Deep tunnelling of CF₃ in trifluoromethanesulfonic acid

The CF₃ group of trifluoromethanesulfonic acid (SMILES O=S(=O)(O)C(F)(F)F), with the dihedral C–S–O–H near 90°, turns about its C–S bond. In cm⁻¹, on 2π-periodic functions,

H = −0.348 d²/dφ² + V, V = 1215(1 − cos 3φ)/2 − 3(1 − cos 6φ)/2.

V was fitted to MP2/def2-TZVP energies along a relaxed scan, and F = 0.348 comes from the reduced moment of inertia; the rounded numbers define H.

The ground state, of energy E₀, has period 2π/3. The lowest level whose state gains a phase exp(2πi/3) over that angle lies higher by δ. Bound δ without subtracting two energies. All claims are about this model, not about experiment.

Bounds on E₀, δ and the integrals M and R are rounded outwards (lower ones down, upper ones up), but the tabulated q± and ψ± to the nearest. Ratios, percentages and bounds on δ come from the printed numbers.

Put θ = 3φ, let ψ be the ground state, and write M = ∫ψ² dθ and R = ∫ψ⁻² dθ over one period. Write the other state as fψ, with f(θ + 2π) = exp(2πi/3)f(θ). Then δ = min 3.132∫ψ²|f′|²/∫ψ²|f|². Over any period f changes by √3|f|, so by Cauchy–Schwarz 3|f|² ≤ R∫ψ²|f′|², and δ ≥ 9.396/(MR). Since 4·3 < 1215, V rises all the way from θ = 0 to π, and ψ falls. Now try f = 1 + (exp(2πi/3) − 1)t, with t(θ) = R⁻¹∫₀^θ ψ⁻². It has |f|² = 1 − 3t(1 − t), and ψ²t ≤ θ/R up to π, so ∫ψ²|f|² ≥ M − 3π²/R and δ ≤ 9.396/(MR − 3π²).

A rough E₀ is enough. With c = cos θ, exp(9.67c) has local energy 311.6301 − 577.2136c + 295.8699c² ≥ 30.1, which is Barta's lower bound. The state cos^38(θ/2) has ⟨c⟩ = 38/39 and energy 3.132·38²/300 + 1215/78 − 3·77/(39·40) ≈ 15.075 + 15.577 − 0.148. So 30.1 ≤ E₀ ≤ 30.51.

Start at the barrier top with ψ = 1, ψ′ = 0, and follow ψ″ = qψ, q = (V − E₀)/3.132, into the well. By Sturm's comparison a larger q makes ψ larger. On 6 steps of 30°, use q₊ = (max V − 30.1)/3.132 or q₋ = (min V − 30.51)/3.132, with values of ψ± at each step's end:

θ | V | q₋ | q₊ | ψ₋ | ψ₊
180° to 150° | 1215.0 to 1132.9 | 352.0 | 378.3 | 9230 | 13200
150° to 120° | 1132.9 to 909.0 | 280.5 | 352.1 | 6.29×10⁷ | 2.49×10⁸
120° to 90° | 909.0 to 604.5 | 183.3 | 280.6 | 8.43×10¹⁰ | 1.70×10¹²
90° to 60° | 604.5 to 301.5 | 86.52 | 183.4 | 1.35×10¹³ | 2.29×10¹⁵
60° to 30° | 301.5 to 80.6 | 16.01 | 86.65 | 1.81×10¹⁴ | 3.67×10¹⁷
30° to 0° | 80.6 to 0.0 | −9.741 | 16.14 | held | 4.96×10¹⁸

The first entries are cosh(18.76π/6) and cosh(19.45π/6). ψ₋ is held constant from the step on which it would turn down, since the true ψ keeps rising. Integrating exactly, M ≤ 2∫ψ₊² ≤ 5.84×10³⁶ and R ≤ 2∫ψ₋⁻² ≤ 0.1067, which already proves δ ≥ 1.50×10⁻³⁵ cm⁻¹. The table refines the steps, and its starred rows use 30.4999 ≤ E₀ ≤ 30.5, from 25 plane waves and a Schur complement.

steps | M | R | δ | upper/lower | time
6 | [4.21×10²⁸, 5.84×10³⁶] | [0.1028, 0.1067] | [1.50×10⁻³⁵, 2.18×10⁻²⁷] | 1.5×10⁸ | 1 ms
20 | [6.11×10³¹, 1.67×10³⁴] | [0.10282, 0.10318] | [5.45×10⁻³³, 1.50×10⁻³⁰] | 280 | 2 ms
100 | [5.88×10³², 1.86×10³³] | [0.102835, 0.102878] | [4.91×10⁻³², 1.56×10⁻³¹] | 3.2 | 7 ms
500 | [9.19×10³², 1.20×10³³] | [0.102840, 0.102864] | [7.61×10⁻³², 9.95×10⁻³²] | 1.31 | 30 ms
2500 | [1.005×10³³, 1.092×10³³] | [0.102842, 0.102862] | [8.36×10⁻³², 9.10×10⁻³²] | 1.089 | 200 ms
2500* | [1.006×10³³, 1.052×10³³] | [0.10285986, 0.10286074] | [8.68×10⁻³², 9.09×10⁻³²] | 1.047 | 200 ms
20000* | [1.0258×10³³, 1.0317×10³³] | [0.10286023, 0.10286035] | [8.854×10⁻³², 8.905×10⁻³²] | 1.0058 | 1.2 s

At 2500 steps the rough E₀ accounts for 46% of ln(upper/lower). In the end E₀ is known to 0.0001 cm⁻¹ and δ to 5.1×10⁻³⁴, or 0.58% of itself; subtraction would need both levels to 36 digits (uncertified, it gives 8.8796×10⁻³²). Half a tunnelling period of the CF₃ group in trifluoromethanesulfonic acid is about 1.9×10²⁰ s. Mathieu's deep-well formula 18.792·√(2/π)·s^(3/4)·exp(−4√s), with s = 1215/3.132 ≈ 387.931 and the term −3(1 − cos 6φ)/2 ignored, gives 7.98×10⁻³², or 0.901 times the lower bound.

Gaps and ratios use the printed bounds unless stated. Intermediate decimals and uncertified values are each rounded from full precision. The final bounds are the row with 20000 steps, and the worked staircase is the first row.